Thermal correlation of the spin-½ XY antiferromagnet on the dual bow-tie lattice at T = 12

The infinite dual bow-tie lattice has sites A, B and C in each cell (x,y). The bonds are A–B, A–B(1,0), A–C(0,−1), B–C, B–C(−1,0) and their translates, where a bare letter means cell 0. Each site has Pauli matrices X, Y, Z, and H is the sum of XᵢXⱼ + YᵢYⱼ over bonds. Bound ⟨X₁X₂⟩, where spin 1 is on A and spin 2 is on B, in any equilibrium state at temperature T = 12 that has all of H's symmetries.

Bounds are rounded outwards (lower ones down, upper ones up), unless marked "about". Gaps come from the printed numbers.

In equilibrium no local operator a can lower the free energy, which gives the energy–entropy balance ⟨a†[H,a]⟩/T ≥ ⟨a†a⟩ ln(⟨a†a⟩/⟨aa†⟩). The right side is convex, and so at least its tangent (1 + t)⟨a†a⟩ − c⟨aa†⟩ whenever c ≥ eᵗ.

Number the nearby sites 3 = B(1,0), 4 = C(0,−1), 5 = A(−1,0), 6 = C, 7 = C(−1,0). Then [H, X₁] = −2iZ₁Y₂ − 2iZ₁Y₃ − 2iZ₁Y₄ and [H, Z₁] = −2iY₁X₂ + 2iX₁Y₂ − 2iY₁X₃ + 2iX₁Y₃ − 2iY₁X₄ + 2iX₁Y₄, and so on. Symmetry, with complex conjugation, reduces the averages needed below to m₁ = ⟨X₁X₂⟩, m₂ = ⟨Z₁Z₂⟩, m₃ = ⟨X₁X₅⟩, m₄ = ⟨X₁X₆⟩, m₅ = ⟨X₁X₇⟩, m₆ = ⟨X₁X₄⟩, m₇ = ⟨X₂X₃⟩ and m₈ = ⟨X₂X₄⟩. Each inequality is scaled to whole numbers.

For a lower bound:
a = X₁X₂ + Y₁Y₂ − Z₁Z₂ has ⟨a†a⟩ = 3 + 4m₁ − 2m₂, ⟨aa†⟩ = 3 + 4m₁ − 2m₂ and ⟨a†[H,a]⟩ = −32m₁ − 8m₃ − 8m₄ − 8m₅ − 8m₆ − 8m₇ − 8m₈, and with t = 0, c = 1 gives −4m₁ − m₃ − m₄ − m₅ − m₆ − m₇ − m₈ ≥ 0.
a = X₂ − X₁ − iY₁Z₂ + iZ₁Y₂ has ⟨a†a⟩ = 4 − 8m₁ − 4m₂, ⟨aa†⟩ = 4 + 4m₂ and ⟨a†[H,a]⟩ = 8 − 48m₁ − 8m₂ + 8m₃ + 8m₄ + 8m₅ − 8m₆ + 8m₇ + 8m₈, and with t = 1/2, c = 5/3 gives 2 + 12m₁ + 18m₂ + m₃ + m₄ + m₅ − m₆ + m₇ + m₈ ≥ 0.
a = Z₂ − iX₁Y₂ + iY₁X₂ − Z₁ has ⟨a†a⟩ = 4 − 8m₁ − 4m₂, ⟨aa†⟩ = 4 + 8m₁ − 4m₂ and ⟨a†[H,a]⟩ = 16 − 64m₁ − 16m₂ + 8m₃ + 8m₄ + 8m₅ − 8m₆ + 8m₇ + 8m₈, and with t = 1/2, c = 5/3 gives 3 + 30m₁ − 3m₂ + m₃ + m₄ + m₅ − m₆ + m₇ + m₈ ≥ 0.
Added with weights 7, 1, 6, these make 20 + 164m₁ − 14m₆ ≥ 0. As no m exceeds 1 in size, m₁ ≥ −17/82, about −0.207.

For an upper bound:
a = Z₂ has ⟨a†a⟩ = 1, ⟨aa†⟩ = 1 and ⟨a†[H,a]⟩ = −16m₁, and with t = 0, c = 1 gives −m₁ ≥ 0.
So m₁ ≤ 0.

Imposing this for every a on k connected sites, at 12 equally spaced t up to ±0.55, with stationarity and positive density matrices on k + 1 sites, is a semidefinite program. Gaps are relative to the size of a 14-site cluster's uncertified −0.083.
k | shapes of k sites | unknown averages | m₁ ≥ | m₁ ≤ | gap | time
1 | 2 | 4 | −1.000 | 0.001 | 1206% | 0.2 s
2 | 2 | 14 | −0.128 | −0.053 | 90% | 0.3 s
3 | 5 | 125 | −0.106 | −0.065 | 49% | 3 s

At k = 3, the range is [−0.642, 0.642] without the balance inequalities, [−0.165, −0.065] with only the negative t, [−0.107, −0.058] with only the positive t, and [−0.108, −0.065] with four t up to ±0.45. Leaving out stationarity changes neither end by as much as 0.001. At other temperatures, with the t spaced to suit, it is [−0.023, −0.019] at T = 48, [−0.047, −0.037] at T = 24, [−0.268, −0.099] at T = 6 and [−0.570, −0.121] at T = 3.